Bosons with frustrated hopping on the star lattice at filling 1/2

Each site of the infinite star lattice (the 3.12.12 tiling, whose triangles are joined by link bonds) holds any number of bosons, n = b†b. A site has 2 triangle bonds and 1 link bond.
H = Σ_triangle K_ij + ½ Σ_link K_ij + Σ u_i, with K_ij = b_i†b_j + h.c. and u = 3n(n − 1).
Bound e, the lowest energy per site at mean density ⟨n⟩ = 1/2.

Bounds and percentage ranges are rounded outwards (lower ends down, upper ends up). Gaps and other percentages come from the printed numbers.

Anderson's bound writes H as a sum of overlapping cluster Hamiltonians h, each at least its lowest level. A chemical potential handles the density: replacing u by v = u + 0.4n shifts e by 0.2. Each h conserves N = Σ n, so small N can be diagonalized (levels at or near the minimum are rounded down, to certified floors). For the tail of large N, h is bounded by a sum of one-site floors, since ±K_ij ≤ n_i + n_j.
A triangle bond has h = K₁₂ + 0.4(v₁ + v₂). On |0, 2⟩, |1, 1⟩, |2, 0⟩ it is [2.72, √2, 0; √2, 0.32, √2; 0, √2, 2.72]. For N = 0…2 the lowest levels are 0, −0.8401, −0.812. For whole n the floor is 1.2n² − 2.04n ≥ 2n − 3.28 on each end, so h ≥ 2N − 6.56, which is at least −0.56 from N = 3 on.
A link bond has 1/2 times the h of a triangle bond.
So e ≥ −0.2 − 0.8401 + 1/2 × (−0.4201) ≥ −1.251.

For the star of bonds around a site, let h be 0.57u + 0.64n at the centre, plus the mean of 0.36u + 0.55n + K over its 2 triangle neighbours, plus 0.07u + 0.14n + 0.25K for its link neighbour. For N = 0…5 the lowest levels are 0, −0.326, −0.3756, −0.265, 0.057, 0.594. For whole n the floor is 1.71n² − 2.32n ≥ 0.7n − 1.31 on the centre, 0.54n² − 0.765n ≥ 0.7n − 0.925 on each of 2 tips and 0.21n² − 0.32n ≥ 0.7n − 1.2 on one tip, so h ≥ 0.7N − 4.36, which is at least −0.16 from N = 6 on. The stars add up to H with u replaced by u + 1.33n, so e ≥ −0.665 − 0.3756 ≥ −1.041.

Trial states bound e from above. The best Gutzwiller product of one-site states that was found has probabilities P(0), P(1), … ≈ 0.515, 0.471, 0.014, <0.001, … with |⟨b⟩| = 0.61; its phases are optimized over a 6-site cell. From its unrounded amplitudes, on-site energy 0.0891 and hopping −0.5606 give e ≤ −0.471. Products of clusters of 2 sites, holding 1/3 of the triangle bonds and 1/3 of the link bonds, give −0.489. Those of 3 sites, holding all the triangle bonds, give −0.509.

In the table, a cluster's bonds first have equal weights within a class, each with its share of its ends. Then each u, n and bond gets its own weight. The chemical potential is optimized for every entry. Sectors up to the listed N (lower for a row's smaller clusters) are certified one by one. A double star is a bond and every bond that touches it. A star's rim is the bonds among its tips. 'With all neighbours' adds every adjacent site, and all bonds among them. An asterisk means that the tail's floor is reached, so a higher N could do better. Gaps from the reweighted bounds to −0.509 are relative to T = 0.583, the size of the hopping energy in the cluster product.
clusters | sites | N ≤ | states in the largest sector | e ≥ (equal) | e ≥ (reweighted) | gap | seconds
bonds | 2, 2 | 24 | 25 | −1.251 | −1.251 | 127% | 0.2
pairs of adjacent bonds of one class + link bonds | 3, 2 | 5 | 21 | −1.097 | −1.079 | 98% | 0.1
triangles + link bonds | 3, 2 | 5 | 21 | −0.638 | −0.630 | 21% | 0.06
stars | 4 | 6 | 84 | −1.042 | −1.041 | 91% | 0.2
stars with their rims | 4 | 6 | 84 | −0.633 | −0.602 | 16% | 0.2
double stars | 5, 6 | 11 | 4368 | −0.856 | −0.588 | 14% | 45
triangles with all neighbours | 6 | 11 | 4368 | −0.605* | −0.586* | 13% | 37
bonds with all neighbours | 5, 6 | 11 | 4368 | −0.612 | −0.588 | 14% | 43

For the triangles with all neighbours, leaving the weights of n or of u unoptimized gives −0.587 or −0.586. With all weights free, also making equivalent sites agree on every P(n) up to n = 4 adds nothing visible. Thus −0.586 ≤ e ≤ −0.509, and the Gutzwiller bound is too high by 6.5% to 20% of T.

With the hopping scaled by s, using reweighted triangles with all neighbours:
s | e ≥ | Gutzwiller e ≤ | its largest |⟨b⟩|
1/4 | −0.133 | −0.099 | 0.53
1/2 | −0.276 | −0.211 | 0.56
3/4 | −0.428 | −0.336 | 0.59
5/4 | −0.749 (limited by the tail) | −0.615 | 0.63
3/2 | −0.917 (limited by the tail) | −0.767 | 0.64
2 | −1.260 (limited by the tail) | −1.087 | 0.66
As e is concave in s, the true hopping energy at s = 1 is at least (−1.26 + 0.509)/1 = −0.751 and at most (−0.509 + 0.133)/0.75 < −0.501.